A moment bootstrap for the attractive Hubbard model on the chain of linked squares at n = 1

Spin-½ electrons move on an infinite one-dimensional lattice with sites A, B, C and D in each cell. Each cell's bonds, with the far end's cell offset in brackets, are of two types:
  α (in squares): A–B, A–C, B–D, C–D, with t = 1
  β (links): D–A(1), with t = 0.5
Coordination numbers are 3 for A and D, and 2 for B and C.

  H = −Σ_bonds t T_ij + Σ_sites (U/2) q_i²,

with T_ij = Σ_σ (c†_iσ c_jσ + h.c.) and q_i = n_i − 1. Here U = −4. There is n = 1 electron per site, and e is the ground-state energy per site. Which families of operators raise the lower bound on e most?

Bounds on e are rounded outwards (lower ones down, upper ones up). Gaps and percentages come from the rounded bounds.

For any operators O_a, the matrix ⟨O_a† O_b⟩ is positive semidefinite. The expectation values (moments) of a ground state averaged over the symmetries of H, particle–hole included, obey this. So the least energy of all symmetric moments that do, and that have the given density, is a lower bound, which a sum of squares certifies. Sites are named by position, so B1 is site B of cell 1. The equations of motion
  [c↑(A1), H] = −0.5 c↑(D0) − 4(n↓(A1) − ½) c↑(A1) − [c↑(B1) + c↑(C1)],
  [c↑(B0), H] = −[c↑(A0) + c↑(D0)] − 4(n↓(B0) − ½) c↑(B0)
suggest which O to try.

Positive density matrices on single bonds, kept throughout, give e ≥ −3.46222. At that optimum the amplitudes g = ⟨c†_i↑ c_j↑⟩ around site A have Σg² = 3 × 0.4569² ≈ 0.626, above Pauli's limit ⟨n↑⟩(1 − ⟨n↑⟩) = 0.500 × 0.500 ≈ 0.250. Operators are taken from windows: those of radius 0 to 6, counted in bonds, around the site B0 hold 1, 3, 6, 10, 12, 14 and 18 sites. Taking as O every c_i and c†_i in the largest window gives −2.97474. That optimum has Σg² = 3 × 0.245² ≈ 0.180. The site is empty, spin up, spin down or doubly occupied with probabilities 0.468, 0.032, 0.032 and 0.468, for which Cauchy–Schwarz allows 0.032(√0.468 + √0.468)² ≈ 0.060, so no state has these moments. Adding b_iσ = (2n_i,−σ − 1)c_iσ gives −2.65084. With windows of radius 0, 1, 2, 3, 5 and 6 this bound is −3.46222, −3.02472, −2.66105, −2.65327, −2.65088 and −2.65084.

Upper bounds come from trial states. Uncorrelated sites, filled at random so as to minimize just the on-site terms, have energy −2. A Hartree–Fock state in a doubled cell (densities that differ by up to 1.64 on equivalent sites) gives e ≤ −2.46666. Matrix-product states of bond dimension 16, 40 and 100 give e ≤ −2.54253, −2.54279 and −2.54280. A gap is the distance from a lower bound to −2.54280, relative to the energy −2 + 2.54280 = 0.54280 gained over the uncorrelated sites.

Each round now tries every remaining family and keeps the best. One-site operators fill the window of radius 4, and the others that of radius 3, which has 10 bonds. Here a pair i, j is a bond; a triple i, j, k is any three connected sites; l is two bonds from i; S is the spin. Adjoints and all spin components are included. The 4-site ρ is the density matrix of the sites B0 C0 D0 A1. A ground state also has ⟨[H, O]⟩ = 0, which is tried for number-conserving O of low degree whose equation needs no new moments. Trials above a size limit were skipped. Each entry is the rise of the rounded lower bound, in percent of the distance 0.10804 from −2.65084 to the upper bound, and 0 stands for anything under 0.05.
family | new moments at first | round 1 | round 2 | round 3 | round 4 | round 5 | round 6
{n_i, n_i², S_i, c†_i c_j} | 112 | 0 | 2.8 | 0.1 | 0 | 0 | not tried
{c_i c_i, c_i c_j} | 41 | 0 | 0 | 0 | 0 | 0 | not tried
q_i c_j | 76 | 12.2 | 9.3 | 2.7 | 2.2 | 1.1 | not tried
S_i c_j | 92 | 22.4 | 14.6 | kept | kept | kept | kept
c†_i c_j c_j | 75 | 9.5 | 13.4 | 4.9 | 2.4 | 1.5 | kept
S_i S_j | 35 | 0 | 0 | 0 | 0 | 0 | not tried
S_i b_j | 92 | 20.1 | 11.0 | 4.5 | 1.6 | not tried | not tried
c†_i c_j c_k | 544 | 9.3 | 14.5 | 13.0 | kept | kept | kept
q_i q_j c_k | 289 | 0 | 1.3 | 0.6 | not tried | not tried | not tried
S_i c_l | 124 | 53.6 | 10.3 | 11.2 | 2.6 | kept | kept
4-site ρ | 256 | 58.8 | kept | kept | kept | kept | kept
⟨[H, O]⟩ = 0 | 0 | 0 | 5.5 | 1.9 | 0.6 | 0.4 | 0.4
Once 4-site ρ is in, the gain from ⟨[H, O]⟩ = 0 grows from 0% to 5.5%. Most of what S_i c_l offered in round 1 is also supplied by 4-site ρ.

In the ladder each row adds to those above it. The last columns are some uncertified means at one optimum. Sums and limits use their unrounded values.
added | moments | largest matrix | seconds for this solve alone | lower bound | gap | q_i² on A and D | q_i² on B and C | T_ij on α | T_ij on β | S_i·S_j on β | Σg² | its Cauchy–Schwarz limit
bonds only | 14 | 4 | <0.1 | −3.46222 | 169% | 0.703 | 0.703 | 1.828 | 1.828 | −0.223 | 0.626 | 0.209
c_i | 25 | 18 | <0.1 | −2.97474 | 80% | 0.936 | 0.936 | 0.981 | 0.981 | −0.048 | 0.180 | 0.060
b_i | 55 | 36 | <0.1 | −2.65084 | 20% | 0.842 | 0.865 | 0.879 | 0.510 | −0.046 | 0.113 | 0.133
4-site ρ | 311 | 36 | 0.2 | −2.58730 | 8.2% | 0.839 | 0.835 | 0.847 | 0.534 | −0.016 | 0.108 | 0.135
S_i c_j | 393 | 56 | 0.3 | −2.57149 | 5.3% | 0.837 | 0.837 | 0.835 | 0.493 | −0.018 | 0.102 | 0.136
c†_i c_j c_k | 1049 | 140 | 2 | −2.55740 | 2.7% | 0.833 | 0.851 | 0.810 | 0.505 | −0.017 | 0.098 | 0.139
S_i c_l | 1377 | 164 | 3 | −2.55455 | 2.2% | 0.833 | 0.851 | 0.811 | 0.477 | −0.016 | 0.096 | 0.139
c†_i c_j c_j | 1590 | 184 | 4 | −2.55291 | 1.9% | 0.834 | 0.852 | 0.810 | 0.457 | −0.016 | 0.095 | 0.139
⟨[H, O]⟩ = 0 | 1590 | 184 | 4 | −2.55245 | 1.8% | 0.832 | 0.851 | 0.812 | 0.462 | −0.016 | 0.096 | 0.140
A spin with three neighbours has Σ_j S_i·S_j ≥ −1.25. In the row 'c_i', site A holds a spin with probability 0.064, which allows −0.080, yet the sum is −0.145. The later rows respect this to 0.01 at that site.

From the bound −2.55245 after round 6, leaving out c_i costs 0.01833; 4-site ρ costs 0.00529; b_i costs 0.00475; c†_i c_j c_k costs 0.00433; S_i c_j costs 0.00276; S_i c_l costs 0.00168; c†_i c_j c_j costs 0.00164; ⟨[H, O]⟩ = 0 costs 0.00046.

The gap 0.00965 of the best bound splits among the terms of H by the difference of their uncertified means:
term | coefficient per site | mean in the bound | in the best trial state | part of the gap
q_i² on A and D | −1 | 0.8316 | 0.8420 | −0.0104
q_i² on B and C | −1 | 0.8514 | 0.8543 | −0.0029
T_ij on α bonds | −1 | 0.8118 | 0.8086 | 0.0032
T_ij on β bonds | −0.125 | 0.4620 | 0.3035 | 0.0198

Result: −2.55245 ≤ e ≤ −2.54280, a gap of 1.8%. The best mean-field energy found, −2.46666, is too high by 0.07614 to 0.08579.